Temple's inequality for a quartic-plus-sextic potential on the line

(a) A particle on the line has H = −d²/dx² + V with V = x⁶/2 − x⁴/4 (ħ²/2m = 1). E₀ is its lowest energy. Enclose E₀ from the mean and variance of H in simple states, with a proved bound on the next level.
(b) E₀ is its lowest energy among odd states. The rest is as in (a).

Bounds are rounded outwards (lower ones down, upper ones up), and energy variances are rounded up. Gaps and percentages come from the rounded numbers as printed.

(a) The ground state has no node, so work among even states. By symmetry all formulas are written for x > 0.

Let E₁ be the next level in this sector. The harmonic potential V₀ = 9x²/4 has levels eₙ = (3/2)(4n + 1). Since
  V − V₀ + 19/8 = x⁶/2 − x⁴/4 − 9x²/4 + 19/8 = (x² − 3/2)²(x²/2 + 31/32) + (9/32)(x² − 5/6)² ≥ 0
min–max gives E₁ ≥ 15/2 − 19/8 = 41/8.

If E₁ ≥ ρ, then (H − E₀)(H − ρ) ≥ 0, so a state of mean energy η < ρ and variance σ² gives Temple's bounds η − σ²/(ρ − η) ≤ E₀ ≤ η. Take ρ = 41/8.

For ψ = φ = e^(−x²), (H − 2)ψ = (x⁶/2 − x⁴/4 − 4x²)φ. Averaging over the normalized φ², ⟨xⁿ⁺²⟩/⟨xⁿ⟩ = (n + 1)/4, so ⟨x²⟩ = 1/4, ⟨x⁴⟩ = 3/16, ⟨x⁶⟩ = 15/64, ⟨x⁸⟩ = 105/256, ⟨x¹⁰⟩ = 945/1024 and ⟨x¹²⟩ = 10395/4096. Then
  (ψ, (H − 2)ψ) = ⟨x⁶/2 − x⁴/4 − 4x²⟩ = 15/128 − 3/64 − 1 = −119/128
  ‖(H − 2)ψ‖² = ⟨x¹²/4 − x¹⁰/4 − 63x⁸/16 + 2x⁶ + 16x⁴⟩ = 10395/16384 − 945/4096 − 6615/4096 + 15/32 + 3 = 36987/16384
so η = 2 − 119/128 = 137/128 and σ² = 36987/16384 − (119/128)² < 1.4. Thus E₀ ≥ 137/128 − 1.4/(41/8 − 137/128) > 0.725.

For ψ = (1 + 2x²/3)φ with φ = e^(−5x²/4), (H − 1)ψ = (x⁸/3 + x⁶/3 − 53x⁴/12 + 17x²/12 + 1/6)φ. Averaging over the normalized φ², ⟨xⁿ⁺²⟩/⟨xⁿ⟩ = (n + 1)/5, so ⟨x²⟩ = 1/5, ⟨x⁴⟩ = 3/25, ⟨x⁶⟩ = 3/25, ⟨x⁸⟩ = 21/125, ⟨x¹⁰⟩ = 189/625, ⟨x¹²⟩ = 2079/3125, ⟨x¹⁴⟩ = 27027/15625 and ⟨x¹⁶⟩ = 81081/15625. Then
  ‖ψ‖² = ⟨4x⁴/9 + 4x²/3 + 1⟩ = 4/75 + 4/15 + 1 = 33/25
  (ψ, (H − 1)ψ) = ⟨2x¹⁰/9 + 5x⁸/9 − 47x⁶/18 − 125x⁴/36 + 55x²/36 + 1/6⟩ = 42/625 + 7/75 − 47/150 − 5/12 + 11/36 + 1/6 = −547/5625
  ‖(H − 1)ψ‖² = ⟨x¹⁶/9 + 2x¹⁴/9 − 17x¹²/6 − 2x¹⁰ + 329x⁸/16 − 893x⁶/72 + 77x⁴/144 + 17x²/36 + 1/36⟩ = 9009/15625 + 6006/15625 − 11781/6250 − 378/625 + 6909/2000 − 893/600 + 77/1200 + 17/180 + 1/36 = 28069/45000
so η = 1 + (−547/5625)/(33/25) = 6878/7425 and σ² = (28069/45000)/(33/25) − (547/7425)² < 0.468. Thus E₀ ≥ 6878/7425 − 0.468/(41/8 − 6878/7425) > 0.814.

So 0.814 ≤ E₀ ≤ 0.927, a gap of 13% of the zero-point energy (0.880). Numerically (uncertified) E₀ ≈ 0.8703. On the same scale the lower bounds 0.725 and 0.814 miss it by 17% and 6.4%, and the upper bounds 1.071 and 0.927 by 23% and 6.4%. By Eckart's inequality the last state has a squared overlap of at least (ρ − η)/(ρ − E₀) ≥ (249401/59400)/(41/8 − 0.814) ≥ 0.973 with the true one.

(b) Writing ψ = xf(|x|) makes f a radial function in 3 dimensions, with ∇²f = f″ + 2f′/x and weight x². Below, x stands for |x|.

The harmonic potential V₀ = 4x² has levels eₙ = 2(4n + 3). Since
  V − V₀ + 21/4 = x⁶/2 − x⁴/4 − 4x² + 21/4 = (x² − 2)²(x²/2 + 3/4) + (x² − 3/2)² ≥ 0
min–max gives E₁ ≥ 14 − 21/4 = 35/4.

Take ρ = 35/4.

For f = φ = e^(−x²), (H − 6)f = (x⁶/2 − x⁴/4 − 4x²)φ. Averaging over the normalized φ², ⟨xⁿ⁺²⟩/⟨xⁿ⟩ = (n + 3)/4, so ⟨x²⟩ = 3/4, ⟨x⁴⟩ = 15/16, ⟨x⁶⟩ = 105/64, ⟨x⁸⟩ = 945/256, ⟨x¹⁰⟩ = 10395/1024 and ⟨x¹²⟩ = 135135/4096. Then
  (f, (H − 6)f) = ⟨x⁶/2 − x⁴/4 − 4x²⟩ = 105/128 − 15/64 − 3 = −309/128
  ‖(H − 6)f‖² = ⟨x¹²/4 − x¹⁰/4 − 63x⁸/16 + 2x⁶ + 16x⁴⟩ = 135135/16384 − 10395/4096 − 59535/4096 + 105/32 + 15 = 154935/16384
so η = 6 − 309/128 = 459/128 and σ² = 154935/16384 − (309/128)² < 3.63. Thus E₀ ≥ 459/128 − 3.63/(35/4 − 459/128) > 2.88.

So 2.88 ≤ E₀ ≤ 3.59, a gap of 21% of the height above the bottom of the well (3.37). Numerically (uncertified) E₀ ≈ 3.358. On the same scale the lower bound misses it by 14%, and the upper by 6.9%. By Eckart's inequality this state has a squared overlap of at least (ρ − η)/(ρ − E₀) ≥ (661/128)/(35/4 − 2.88) ≥ 0.87 with the true one.